How many bosons? The ground state of the Bose–Hubbard model on a tetrahedron

The bonds ⟨ij⟩ are 1–2, 1–3, 1–4, 2–3, 2–4, 3–4. Any number N of bosons have H = −Σ t(bᵢ†bⱼ + bⱼ†bᵢ) + Σ U nᵢ(nᵢ − 1)/2 − μN. Enclose the lowest eigenvalue E₀ for
  (a) t = 3; U = 6; μ = −8
  (b) t = 2; U = 6; μ = −4

Bounds are rounded outwards (lower ones down, upper ones up). Percentages come from the rounded numbers as printed.

(a) For positive ψ and no positive off-diagonal element, the least ratio Hψ/ψ is a lower bound (Barta). For one boson, the hopping maps (1, 1, 1, 1) to (−9, −9, −9, −9), so it gives each boson at least −9. The energy is thus at least −N plus 6 times the number of pairs that share a site when the bosons are spread evenly. For N = 0, 1, 2, … that is 0, −1, −2, −3, −4, 1, 6, 11, and this convex bound rises from there. Within each sector below, H is written without −μN, and E(N) is its lowest level.

Take N = 4. Use the symmetric wavefunction ψ of the N positions, labelled by the sites' occupations. A hop from a site with n bosons then carries a factor n. No off-diagonal element is positive, so by Perron–Frobenius some ground state is nonnegative and has every symmetry. Up to the site permutations (1 2 3 4) and (1 2), the amplitudes (with their weights) are ψ₁ on 4000 (4), ψ₂ on 3100 (48), ψ₃ on 2200 (36), ψ₄ on 2110 (144), ψ₅ on 1111 (24). The weight w counts the configurations that share an amplitude, times N!/Π nᵢ!. H is symmetric for the squared norm Σ wψ², and ⟨H⟩ = Σ wψ(Hψ)/Σ wψ². On the amplitudes, H acts as
  (Hψ)₁ = 36ψ₁ − 36ψ₂
  (Hψ)₂ = −3ψ₁ + 12ψ₂ − 9ψ₃ − 18ψ₄
  (Hψ)₃ = −12ψ₂ + 12ψ₃ − 24ψ₄
  (Hψ)₄ = −6ψ₂ − 6ψ₃ − 12ψ₄ − 6ψ₅
  (Hψ)₅ = −36ψ₄
ψ = (11, 19, 23, 29, 37) gives Hψ = (−288, −534, −648, −822, −1044), with ratios of about −26.18, −28.11, −28.17, −28.34, −28.22. The least gives E(4) ≥ −822/29 ≥ −28.3449, and ⟨H⟩ = (−12672 − 487008 − 536544 − 3432672 − 927072)/(484 + 17328 + 19044 + 121104 + 32856) ≤ −28.2783. With μ that is [3.6551, 3.7217].

Take N = 3. The amplitudes (with their weights) are ψ₁ on 3000 (4), ψ₂ on 2100 (36), ψ₃ on 1110 (24). Now
  (Hψ)₁ = 18ψ₁ − 27ψ₂
  (Hψ)₂ = −3ψ₁ − 6ψ₂ − 12ψ₃
  (Hψ)₃ = −18ψ₂ − 9ψ₃
ψ = (10, 15, 19) gives Hψ = (−225, −348, −441), with ratios of about −22.5, −23.2, −23.21. The least gives E(3) ≥ −441/19 ≥ −23.2106, and ⟨H⟩ = (−9000 − 187920 − 201096)/(400 + 8100 + 8664) ≤ −23.1890. With μ that is [0.7894, 0.8110].

Take N = 2. The amplitudes (with their weights) are ψ₁ on 2000 (4), ψ₂ on 1100 (12). Now
  (Hψ)₁ = 6ψ₁ − 18ψ₂
  (Hψ)₂ = −6ψ₁ − 12ψ₂
ψ = (19, 24) gives Hψ = (−318, −402), with ratios of about −16.74, −16.75. The least gives E(2) ≥ −67/4 = −16.75, and ⟨H⟩ = (−24168 − 115776)/(1444 + 6912) ≤ −16.7477. With μ that is [−0.75, −0.7477].

Take N = 1. The amplitudes (with their weights) are ψ₁ on 1000 (4). Now
  (Hψ)₁ = −9ψ₁
ψ = (1) gives Hψ = (−9), and the ratios are all equal, so E(1) = −9. With μ that is [−1, −1].

Every untreated N is above −1 by the first list. Comparing the intervals, the ground state has N = 1. The bounds meet, so E₀ = −1.

(b) For one boson, the hopping maps (1, 1, 1, 1) to (−6, −6, −6, −6), so it gives each boson at least −6. The energy is thus at least −2N plus 6 times the number of pairs that share a site when the bosons are spread evenly. For N = 0, 1, 2, … that is 0, −2, −4, −6, −8, −4, 0, 4, and this convex bound rises from there.

Take N = 4. Up to the site permutations (1 2 3 4) and (1 2), the amplitudes (with their weights) are ψ₁ on 4000 (4), ψ₂ on 3100 (48), ψ₃ on 2200 (36), ψ₄ on 2110 (144), ψ₅ on 1111 (24). Now
  (Hψ)₁ = 36ψ₁ − 24ψ₂
  (Hψ)₂ = −2ψ₁ + 14ψ₂ − 6ψ₃ − 12ψ₄
  (Hψ)₃ = −8ψ₂ + 12ψ₃ − 16ψ₄
  (Hψ)₄ = −4ψ₂ − 4ψ₃ − 6ψ₄ − 4ψ₅
  (Hψ)₅ = −24ψ₄
ψ = (2, 4, 5, 7, 10) gives Hψ = (−24, −62, −84, −118, −168), with ratios of about −12, −15.5, −16.8, −16.86, −16.8. The least gives E(4) ≥ −118/7 ≥ −16.8572, and ⟨H⟩ = (−192 − 11904 − 15120 − 118944 − 40320)/(16 + 768 + 900 + 7056 + 2400) = −9324/557 ≤ −16.7396. With μ that is [−0.8572, −0.7396].

Take N = 3. The amplitudes (with their weights) are ψ₁ on 3000 (4), ψ₂ on 2100 (36), ψ₃ on 1110 (24). Now
  (Hψ)₁ = 18ψ₁ − 18ψ₂
  (Hψ)₂ = −2ψ₁ − 2ψ₂ − 8ψ₃
  (Hψ)₃ = −12ψ₂ − 6ψ₃
ψ = (7, 12, 17) gives Hψ = (−90, −174, −246), with ratios of about −12.86, −14.5, −14.47. The least gives E(3) ≥ −29/2 = −14.5, and ⟨H⟩ = (−2520 − 75168 − 100368)/(196 + 5184 + 6936) ≤ −14.4572. With μ that is [−2.5, −2.4572].

Take N = 2. The amplitudes (with their weights) are ψ₁ on 2000 (4), ψ₂ on 1100 (12). Now
  (Hψ)₁ = 6ψ₁ − 12ψ₂
  (Hψ)₂ = −4ψ₁ − 8ψ₂
ψ = (5, 7) gives Hψ = (−54, −76), with ratios of about −10.8, −10.86. The least gives E(2) ≥ −76/7 ≥ −10.8572, and ⟨H⟩ = (−1080 − 6384)/(100 + 588) = −933/86 ≤ −10.8488. With μ that is [−2.8572, −2.8488].

Take N = 5. The amplitudes (with their weights) are ψ₁ on 5000 (4), ψ₂ on 4100 (60), ψ₃ on 3200 (120), ψ₄ on 3110 (240), ψ₅ on 2210 (360), ψ₆ on 2111 (240). Now
  (Hψ)₁ = 60ψ₁ − 30ψ₂
  (Hψ)₂ = −2ψ₁ + 32ψ₂ − 8ψ₃ − 16ψ₄
  (Hψ)₃ = −4ψ₂ + 18ψ₃ − 8ψ₄ − 12ψ₅
  (Hψ)₄ = −4ψ₂ − 4ψ₃ + 14ψ₄ − 12ψ₅ − 6ψ₆
  (Hψ)₅ = −4ψ₃ − 8ψ₄ + 2ψ₅ − 8ψ₆
  (Hψ)₆ = −6ψ₄ − 12ψ₅ − 6ψ₆
ψ = (3, 6, 10, 13, 17, 24) gives Hψ = (0, −102, −152, −230, −302, −426), with ratios of about 0, −17, −15.2, −17.69, −17.76, −17.75. The least gives E(5) ≥ −302/17 ≥ −17.7648, and ⟨H⟩ = (−36720 − 182400 − 717600 − 1848240 − 2453760)/(36 + 2160 + 12000 + 40560 + 104040 + 138240) ≤ −17.6366. With μ that is [2.2352, 2.3634].

Every untreated N is above −2.8488 by the first list. Comparing the intervals, the ground state has N = 2.

Hence −2.8572 ≤ E₀ ≤ −2.8488, a gap of 0.29% of the trial energy's depth below the vacuum (at 0). Numerically (uncertified) E₀ ≈ −2.84886, so the lower bound has over 99% of the slack.